The first electron miniband of a GaAs/AlGaAs superlattice with three layers in 12.5 nm

At zero in-plane momentum, an electron's envelope u(z) has H = −(d/dz) p (d/dz) + V, with p = (38.1/m) meV nm² for a relative mass m. These model layers repeat without end:

layer | material | d (nm) | V (meV) | m
1 | Al0.4Ga0.6As | 2.5 | 330 | 0.1
2 | GaAs | 8 | 0 | 0.067
3 | Al0.1Ga0.9As | 2 | 85 | 0.075

Enclose miniband 1 for all Bloch vectors, in meV.

All bounds are rounded outwards (lower ones down, upper ones up). Widths, gaps and percentages come from the printed bounds.

A free (Neumann) cut lets u jump, so it can only lower the levels. A hard (Dirichlet) one forces u = 0, and can only raise them. Neither leaves any dependence on the Bloch vector. Cutting all three interfaces leaves boxes with levels V + p(jπ/d)², from j = 0 if free and j = 1 if hard. Here p ≈ 381, 569, 508 and pπ²/d² ≈ 602, 87.7, 1253. Rounded outwards, the free levels start 0, 85 and the hard ones 88, 351.

Each level is certified by a count. A layer's solution with end values u and w gives ⟨H − E⟩ = a(u² + w²) − 2buw, where q = √(|E − V|/p), a = pq cot qd and b = pq/sin qd (hyperbolic if E < V). Adding these forms gives an exact Schur complement, a cyclic matrix in which neighbouring interfaces couple by −b (the last by +b if u is antiperiodic). So the levels below E number Σ ⌊qd/π⌋, over layers with E > V, plus that matrix's negative pivots (Wittrick–Williams).

By Floquet theory the bottom of miniband 1 is the first periodic level. At E = 35.7, with p and q unrounded in the later columns:

layer | E − V | q | qd | a | b
1 | −294.3 | 0.8789 | 2.197 | 343.23 | 75.34
2 | 35.7 | 0.2506 | 2.004 | −65.98 | 157.02
3 | −49.3 | 0.3115 | 0.623 | 286.05 | 238.28

From the interface before layer 1, the diagonal is 629.28, 277.25, 220.07 and the corner entry −238.28. These rounded entries have pivots 629, 268, 1.5, of the same signs as the exact ones, so the count is 0 + 0 = 0 and the bottom is above 35.7.

The top of miniband 1 is the first antiperiodic level. At E = 40.5:

layer | E − V | q | qd | a | b
1 | −289.5 | 0.8717 | 2.179 | 340.72 | 76.12
2 | 40.5 | 0.2669 | 2.135 | −96.03 | 179.59
3 | −44.5 | 0.2960 | 0.592 | 283.00 | 239.75

From the interface before layer 1, the diagonal is 623.72, 244.69, 186.97 and the corner entry 239.75. These rounded entries have pivots 624, 235, −1.2, of the same signs as the exact ones, so the count is 0 + 1 = 1 and the top is below 40.5.

Bisecting on the same count gives the levels for each choice of cut:

cut at | bottom ≥ | top ≤ | excess over the last row's width | time
every interface | 0 | 88 | 1792% | –
middle of layer 1 only | 35.43 | 40.77 | 15% | 44 ms on average
middle of layer 2 only | 32.5 | 123.6 | 1859% | –
middle of layer 3 only | 25.0 | 49.5 | 427% | –
no cut | 35.79 | 40.44 | – | 35 ms

The free cut in layer 1 loses about 0.36 at the bottom. Adding γu² just after it and subtracting γu² just before it changes nothing in the uncut crystal, but makes the bound 35.70 at γ = 42, 35.79 at γ = 84 and 35.27 at γ = 170 meV nm. These γ are chosen from the uncut crystal's edge state, as about half, once and twice its p(du/dz)/u ≈ 84.2 there.

With no cut, the bottom is also at most 35.80 and the top at least 40.43, so the width lies in [4.63, 4.65]. Miniband 2 starts in [135.49, 135.50], so the gap above lies in [95.05, 95.07].